Quantum bond vibrations in a C₁₈H₁₆²⁺ skeleton with two six-membered rings

In a Su–Schrieffer–Heeger model without Coulomb terms, 16 π electrons in all, each of spin ½, move on 18 carbon atoms, bonded along 1–2–3–4–5–6–7–8–9–10–11–12–13–14–15–16–17–18, 5–14, 6–11. The one-electron matrix h has −t on each of the 19 bonds, and each t is the coordinate of its own untruncated oscillator, with the potential (t − 1)²/κ and the quantum ω. In units of an unstrained bond's hopping, κ = 0.6 and ω = 0.05. Enclose the ground energy E, counted from the free oscillators' zero-point energy.

Bounds are rounded outwards (lower ones down, upper ones up), and both terms of a bond's energy are rounded so as to lower it. The tables' gaps come from the printed numbers.

At t = 1, det(x + h) = x¹⁸ − 19x¹⁶ + 147x¹⁴ − 605x¹² + 1446x¹⁰ − 2050x⁸ + 1684x⁶ − 745x⁴ + 151x² − 9. The occupied Hückel levels are −2.419, −1.914, −1.714, −1.513, −1.344, −1.116, −0.841, −0.637, which before rounding give −22.993. A Lewis structure that doubles 1–2, 3–4, 5–14, 6–11, 7–8, 9–10, 12–13, 15–16, at t = 1.6, gives E ≤ −8·2.6 = −20.8.

At any geometry the electrons' energy is at least −tr|X| − 2μ, with X = h − μ, and tr|X| ≤ tr(A + XA⁻¹X)/2 for every matrix A > 0. That is quadratic in the t's, so H lies above a set of softened harmonic oscillators. For μ = 0 and a diagonal A, each atom adds −A/2. A bond gains −ct², with c the mean of 1/A on its two atoms, and its ground energy is −c/(1 − κc) + (ω/2)(√(1 − κc) − 1).
A = 2.1, as in McClelland's bound, gives E ≥ −18·1.05 − 19(0.6667 + 0.0039) = −31.6414. Better, take A = 1.5 on the two atoms with one bond, 2 on the twelve atoms with two bonds and 2.4 on the four atoms with three bonds:
two bonds of type 1–2: c = 7/12, 1 − κc = 13/20, energy −0.8975 − 0.0049
eight bonds of type 2–2: c = 1/2, 1 − κc = 7/10, energy −0.7143 − 0.0041
six bonds of type 2–3: c = 11/24, 1 − κc = 29/40, energy −0.6322 − 0.0038
three bonds of type 3–3: c = 5/12, 1 − κc = 3/4, energy −0.5556 − 0.0034
So E ≥ −(2·1.5 + 12·2 + 4·2.4)/2 − 2·0.9024 − 8·0.7184 − 6·0.636 − 3·0.559 = −31.345.

From above, relaxing the bonds to t = 1 + κp, with p the bond order, moves the levels to −3.22, −2.61, −2.36, −2.10, −1.84, −1.53, −1.20, −0.94, at an elastic cost of 4.316. From the unrounded levels, that determinant gives E ≤ −27.289, and mixing in states with one phonon and one electron–hole pair gives E ≤ −27.322 (40 ms). The unrounded levels' HOMO–LUMO gap goes from 0.326 to 0.522. The tables give upper minus lower bound relative to the upper bound's gain over Hückel, here 4.329. The choice A = |X|, with μ at the Fermi level, makes the inequality exact at one geometry. At the relaxed one its diagonal is 1.37, 1.93, 1.75, 1.78, 2.06, 2.11, 1.81, 1.85, 1.86, 1.80, 2.14, 1.78, 1.81, 2.09, 1.77, 1.76, 1.92, 1.38. The first two rows are worked above, and each later bound is a separate certificate with a full matrix A.
A | E ≥ | gap
a number | −31.6414 | 100%
by number of bonds | −31.345 | 93%
|X| with every t ≈ 1.36 | no bound: the oscillators are unstable | undefined
|X| at the relaxed geometry | −27.465 | 3.3%
optimized (70 ms) | −27.455 | 3.1%

At the relaxed geometry the comparison potential touches the true one and is convex, so for classical nuclei that geometry is the global minimum (to 10⁻⁶ in energy). The optimized A leaves frequencies of 0.40 to 0.84 times ω. Against the determinant it loses 0.166, 4.5% of that in the potential's minimum and 95.5% in zero-point energy, while the phonon admixture gains 0.033. Uncertified:
bonds | Hückel p | relaxed t | mean t in the lower bound
1–2 | 0.76 | 1.48 | 1.48
2–3 | 0.58 | 1.33 | 1.33
3–4 | 0.60 | 1.35 | 1.36
4–5 | 0.63 | 1.39 | 1.38
5–6 | 0.46 | 1.26 | 1.27
5–14 | 0.42 | 1.23 | 1.24
6–7 | 0.60 | 1.36 | 1.36
6–11 | 0.53 | 1.33 | 1.32
7–8, 9–10 | 0.67 | 1.40 | 1.40
8–9 | 0.65 | 1.39 | 1.38
10–11 | 0.59 | 1.36 | 1.36
11–12 | 0.49 | 1.27 | 1.28
12–13 | 0.74 | 1.46 | 1.45
13–14 | 0.55 | 1.32 | 1.32
14–15 | 0.58 | 1.36 | 1.35
15–16 | 0.64 | 1.39 | 1.39
16–17 | 0.56 | 1.31 | 1.31
17–18 | 0.78 | 1.50 | 1.49

one change | range of relaxed t | E ≥, relaxed A | E ≥, optimized A | E ≤ | gap
ω = 0.03 | as above | −27.395 | −27.391 | −27.309 | 1.9%
ω = 0.3 | as above | −28.343 | −28.154 | −27.455 | 16%
ω = 0.5 | as above | −29.045 | −28.641 | −27.539 | 24%
ω = 1 | as above | −30.800 | −29.730 | −27.700 | 43%
κ = 0.1 | 1.04 to 1.08 | −23.739 | −23.739 | −23.713 | 3.6%
κ = 0.2 | 1.08 to 1.16 | −24.484 | −24.482 | −24.434 | 3.3%
κ = 0.3 | 1.12 to 1.24 | −25.228 | −25.226 | −25.155 | 3.3%
κ = 1.2 | 1.42 to 2.03 | unstable | −31.966 | −31.674 | 3.4%
κ = 1.5 | 1.50 to 2.31 | unstable | −34.283 | −33.861 | 3.9%